Beyond T2 with three-electron density matrices: tropone (C₇H₆O), (8e, 8o)

The model geometry is planar C2v, with these bond lengths in Å: C1–O 1.23; C1–C2, C1–C7 1.46; C2–C3, C6–C7 1.35; C3–C4, C5–C6 1.42; C4–C5 1.36; C2–H1, C7–H6 1.08; C3–H2, C6–H5 1.08; C4–H3, C5–H4 1.08. Angles: C7–C1–C2 121°, C3–C2–C1 131°, H1–C2–C1 111°, H2–C3–C2 116°, H3–C4–C3 115°. H is the Coulomb Hamiltonian of 8 electrons in the 8 natural orbitals of a ¹A₁ CASSCF/6-31G solution, with 24 inner orbitals (12 a₁, 1 a₂, 2 b₁, 9 b₂) kept full. This finite model is defined by its integrals in double precision, and its lower bounds say nothing about the continuum.

Orbitals (C2v labels; main atomic weights):
1 (a₁): σ(C–C, C–H); C4/C5 2s 41%, C4/C5 2p 39%
2 (b₂): σ(C4–H3, C5–H4); H3/H4 1s 47%, C4/C5 2p 38%
3 (a₁): σ(C–C, C–H); C4/C5 2p 75%, H3/H4 1s 21%
4 (b₁): π(C4–C5); C4/C5 2p 91%
5 (a₂): π*(C4–C5); C4/C5 2p 91%
6 (b₂): σ*(C–C, C–H); C4/C5 2s 55%, C4/C5 2p 24%
7 (a₁): σ*(C4–H3, C5–H4); H3/H4 1s 57%, C4/C5 2p 24%
8 (b₂): σ*(C–C, C–H); C4/C5 2p 63%, H3/H4 1s 33%

The determinant Φ with occupations |22220000⟩ lies at −343.2510 hartree. E is H's lowest singlet eigenvalue, in millihartree (mEh) from there, and −E will be called the correlation energy. How much of the gap that the two-electron conditions leave do the four three-electron conditions close, and which of them matter?

Energy bounds are rounded outwards (lower ones down, upper ones up). The gaps and percentages that follow come from the printed numbers, except the last sentence's shares, which are rounded to add up to 100%.

⟨H⟩ is linear in the one- and two-electron density matrices (the moments), so its minimum under conditions that every state obeys is a lower bound, here certified in interval arithmetic. The minimizing moments are called the optimum. With annihilators a, occupations n = a†a and their total N, ⟨B†B⟩ ≥ 0 for any linear combination B of monomials aa (D), a†a† (Q) or a†a (G). For aaa (T1) or a†aa (T2), the three-electron terms cancel in ⟨B†B + BB†⟩ ≥ 0. The moments are spin-invariant, and obey the sum rules ⟨X(N − 8)⟩ = ⟨XS_z⟩ = 0 for X = 1 or a†a.

Full CI (480 ¹A₁ functions) gives a state Ψ with the leading weights |22220000⟩ 0.939, |22202000⟩ 0.025, |12211100⟩ 0.0046, |22111001⟩ 0.0044, |21120011⟩ 0.0038, |11220110⟩ 0.0025. Ψ proves E ≤ −93.6607 and is numerically exact, so a lower bound's gap to that is its own slack. With two-electron moments alone:
conditions | E ≥ | gap | gap over −E | seconds
DQG | −103.20 | 9.5393 | 10% | 0.1
DQG+T1 | −95.93 | 2.2693 | 2.4% | 0.3
DQG+T1+T2 | −93.914 | 0.2533 | 0.27% | 1.9

T1 and T2 each ask only that a sum of two squares be positive. With three-electron moments as further unknowns, each square can be held positive alone: ⟨B†B⟩ ≥ 0 for B of type aaa (D3) and a†a†a† (Q3), which add up to T1, and a†aa (E3) and a†a†a (F3), which add up to T2. The sum rules, now also with X = a†a†aa, tie the 56 electron triples to the 28 pairs. The unknowns grow from 334 to 4,418, and the new conditions are matrices of these sizes, by spatial symmetry.
operators | a₁ | a₂ | b₁ | b₂
D3, Q3, spin 1/2 | 47 | 37 | 37 | 47
D3, Q3, spin 3/2 | 13 | 15 | 15 | 13
E3, F3, spin 1/2 | 144 | 112 | 112 | 144
E3, F3, spin 3/2 | 60 | 52 | 52 | 60

Each line below adds some of them to DQG+T1+T2. An eigenvalue is the least value of a condition's mean square over B with coefficients of norm 1, and the last column has those below −10⁻⁵ of the conditions left out, at the optimum found. That optimum is uncertified. Its three-electron moments do not enter ⟨H⟩ and need not be unique, so one violated inequality can sometimes be mended at no cost, even where the whole condition cannot.
added | E ≥ | gap over −E | share of the DQG+T1+T2 gap closed | seconds | eigenvalues
D3 and Q3 | −93.914 | 0.27% | 0% | 51 | E3 −0.0026, F3 −0.0028
E3 | −93.7334 | 0.078% | 71% | 50 | D3 −0.00001, Q3 −0.00035, F3 −0.00066
F3 | −93.7399 | 0.085% | 69% | 53 | D3 −0.00045, Q3 −0.00001, E3 −0.00074
E3 and F3 | −93.6818 | 0.023% | 92% | 60 | D3 −0.00001
all four | −93.6812 | 0.022% | 92% | 63 | –

With D3 and Q3, the optimum violates F3, for example on orbitals 2 [σ(C4–H3, C5–H4)] and 4 [π(C4–C5)]. For B = a†₂↑a†₄↑a₄↓, B†B = (1−n₂↑)(1−n₄↑)n₄↓ = n₄↓ − n₂↑n₄↓ − n₄↑n₄↓ + n₂↑n₄↑n₄↓ has the mean 0.00006 in Ψ, but −0.00013 in that optimum. T2 lets this pass, because the optimum's ⟨BB†⟩ is about 0.0058, which makes up for it. Imposing this inequality alone gains next to nothing.

With E3, the optimum violates F3, for example on orbitals 1 [σ(C–C, C–H)], 2 [σ(C4–H3, C5–H4)], 3 [σ(C–C, C–H)] and 4 [π(C4–C5)]. Take B₁ = a†₃↑a†₄↑a₂↓, B₂ = a†₁↑a†₄↑a₂↓ and B₃ = a†₁↑a†₂↑a₄↓.
rounded mean of | Ψ | optimum
B₁†B₁ = n₂↓(1−n₃↑)(1−n₄↑) = n₂↓ − n₂↓n₃↑ − n₂↓n₄↑ + n₂↓n₃↑n₄↑ | 0.00130 | 0.00120
B₂†B₂ = (1−n₁↑)n₂↓(1−n₄↑) | 0.00045 | 0.00046
B₃†B₃ = (1−n₁↑)(1−n₂↑)n₄↓ | 0.00007 | 0.00006
B₁†B₂ = −n₂↓(1−n₄↑)a†₁↑a₃↑ | 0.00050 | 0.00060
B₁†B₃ = a†₂↓a₄↑a₃↑a†₁↑a†₂↑a₄↓ = a†₁↑a†₂↑a†₂↓a₄↓a₄↑a₃↑ | 0.00000 | 0.00014
B₂†B₃ = −(1−n₁↑)a†₂↑a†₂↓a₄↓a₄↑ | −0.00002 | −0.00018
For B = B₁ − 2B₂ − 2B₃, the last column gives ⟨B†B⟩ = 0.00120 + 4×0.00046 + 4×0.00006 − 4×0.00060 − 4×0.00014 − 8×0.00018 = −0.00112, against 0.00122 in Ψ. T2 lets this pass, because the optimum's ⟨BB†⟩ is about 0.13, which makes up for it. Imposing this 3×3 block alone gains next to nothing.

With F3, the optimum violates E3, for example on orbitals 5 [π*(C4–C5)], 6 [σ*(C–C, C–H)], 7 [σ*(C4–H3, C5–H4)] and 8 [σ*(C–C, C–H)]. Take B₁ = a†₆↓a₇↑a₅↑ and B₂ = a†₅↓a₈↑a₇↑.
rounded mean of | Ψ | optimum
B₁†B₁ = n₅↑(1−n₆↓)n₇↑ = n₅↑n₇↑ − n₅↑n₆↓n₇↑ | 0.00025 | 0.00020
B₂†B₂ = (1−n₅↓)n₇↑n₈↑ | 0.00008 | 0.00002
B₁†B₂ = −n₇↑a†₅↑a†₅↓a₈↑a₆↓ | 0.00000 | 0.00013
In the last column the cross term's size exceeds the Cauchy–Schwarz limit √(0.00020×0.00002) = 0.00006. For B = B₁ − 2B₂, ⟨B†B⟩ = 0.00020 + 4×0.00002 − 4×0.00013 = −0.00024, against 0.00057 in Ψ. T2 lets this pass, because the optimum's ⟨BB†⟩ is about 0.13, which makes up for it. Imposing this 2×2 block alone gains next to nothing.

The optima can be compared with Ψ. In this selection, n with no arrow counts both spins, and S is an orbital's spin.
rounded mean of | Ψ | all four | DQG+T1+T2 | DQG
n₁ | 1.984 | 1.984 | 1.984 | 1.980
n₂ | 1.980 | 1.980 | 1.979 | 1.976
n₃ | 1.978 | 1.978 | 1.977 | 1.977
n₄ | 1.935 | 1.934 | 1.934 | 1.925
n₅ | 0.066 | 0.066 | 0.066 | 0.076
n₆ | 0.020 | 0.020 | 0.020 | 0.021
n₇ | 0.020 | 0.020 | 0.020 | 0.024
n₈ | 0.018 | 0.018 | 0.018 | 0.021
a†₅↑a†₅↓a₄↓a₄↑ | −0.158 | −0.158 | −0.158 | −0.165
a†₇↑a†₇↓a₂↓a₂↑ | −0.047 | −0.047 | −0.047 | −0.051
a†₈↑a†₈↓a₃↓a₃↑ | −0.041 | −0.041 | −0.041 | −0.049
S₄·S₅ | −0.006 | −0.006 | −0.006 | −0.005

So −93.6812 ≤ E ≤ −93.6607. The three-electron conditions divide the gap by about 0.2533/0.0205 = 12, for 33 times the run time. What is left is the sum of the certificate's squares in Ψ. In the one found, before rounding, F3 holds 50%, E3 holds 46% and the others 4%.